Closed-form bounds for a cube in the Hubbard model

The eight sites have one orbital each, and the 12 bonds are 1–2–3–4, 5–6–7–8, 1–4, 1–5, 2–6, 3–7, 4–8 and 5–8. The Hamiltonian is H = −t Σ hᵢⱼ + U Σ nᵢ↑nᵢ↓, where hᵢⱼ = Σσ (c†ᵢσ cⱼσ + h.c.) hops along a bond. Here t = 1 and U = 6, so energies are in units of t.

We bracket E₀, the lowest energy of this finite lattice model with eight electrons, from the bond graph and its spectrum. Working figures are rounded, while bounds come from interval arithmetic.

Bounds are rounded outwards (lower ones down, upper ones up), and working figures to the nearest. Gaps and percentages come from the printed bounds.

The graph is bipartite, with the four sites 1, 3, 6 and 8 on one sublattice and four on the other, so by Lieb's theorem the ground state has spin 0. Its adjacency matrix A has no zero eigenvalues, and the eigenvalues are ±x, where y = x² solves y⁴ − 12y³ + 30y² − 28y + 9 = 0. So x = 3 and 1 (three times). Dropping the repulsion gives E₀ ≥ −2Σx ≥ −12.000.

At half filling the repulsion equals 3Σ(nᵢ − 1)². Give each site all of its repulsion and half of each hop. Its d neighbours act as one orbital with hopping √d/2, so that star's lowest energy is 1.5 − √(2.25 + d). With eight of degree 3, E₀ ≥ −8×0.7913 = −6.3304.

Langer and Mattis's bound splits H − 12 by spin, into two copies of Tσ + 1.5Σsᵢ(nᵢσ − ½), where Tσ is one spin's hopping and sᵢ = 2nᵢ,−σ − 1 = ±1 is conserved. With s the diagonal matrix of those signs, each is at least −½tr√(A² + 2.25 − 1.5(As + sA)). Changing sign on one sublattice reverses only the last term, so by concavity it can be dropped:
E₀ ≥ 12 − tr√(A² + 2.25) ≈ 12 − 2(3.3541 + 3×1.8028) = −5.5250, and the certified bound is E₀ ≥ −5.525.

For upper bounds, let the two spins fill the negative levels of −A with opposite staggered potentials ±Δ. At Δ = 2.6, with ω = √(x² + Δ²), each eigenvalue ±x contributes −x²/ω to the hopping energy and Δ/ω to the total staggered moment.

x | eigenvalues | ω | x²/ω | Δ/ω
3.00000 | 2 | 3.96989 | 2.26707 | 0.65493
1.00000 | 6 | 2.78568 | 0.35898 | 0.93334

The hopping energy is −6.68802, and the moment per site is m = 0.863738. Each site's double occupancy is (1 − mᵢ²)/4, and uneven moments only lower the total, so this spin-density wave's repulsion is at most 12(1 − m²) ≈ 3.04748, and E₀ ≤ −3.640.

The free determinant Φ can also be mixed with Σ(nᵢ↑ − ½)(nᵢ↓ − ½)Φ. Φ's bond orders pᵢⱼ = (sign A)ᵢⱼ are 0.500 (1–2) up to symmetry. Before rounding, they have Σp⁴ = 1.000 over all pairs and Σp³ = 1.500 over bonds. By Wick's theorem the new state has norm² v = (8 + 2×1.000)/16 = 0.625, and lies (12.000 + 2×1.500)/(4v) = 6.000 above Φ. This two-state mixture has about 0.000 + 3.000 − √(3.000² + 36v), and gives E₀ ≤ −2.612.

A product of singlets puts the two-electron ground state on 1–5, 2–6, 3–7 and 4–8 (3 − √13 = −0.6056 each). The other eight bonds average to zero, so E₀ ≤ −2.422.

With the spin-density wave, −5.525 ≤ E₀ ≤ −3.640, a gap of 52% of that state's binding energy from separate sites. The ground state is also a trial state at any other U′, with energy E₀ + (U′ − 6)D, where D = Σ⟨nᵢ↑nᵢ↓⟩. Langer and Mattis's bound is −8.791 at U′ = 2 and −2.207 at U′ = 20.5, so (−2.207 + 3.640)/14.5 ≤ D ≤ (−3.640 + 8.791)/4. The mean double occupancy D/8 therefore lies between 0.012 and 0.161.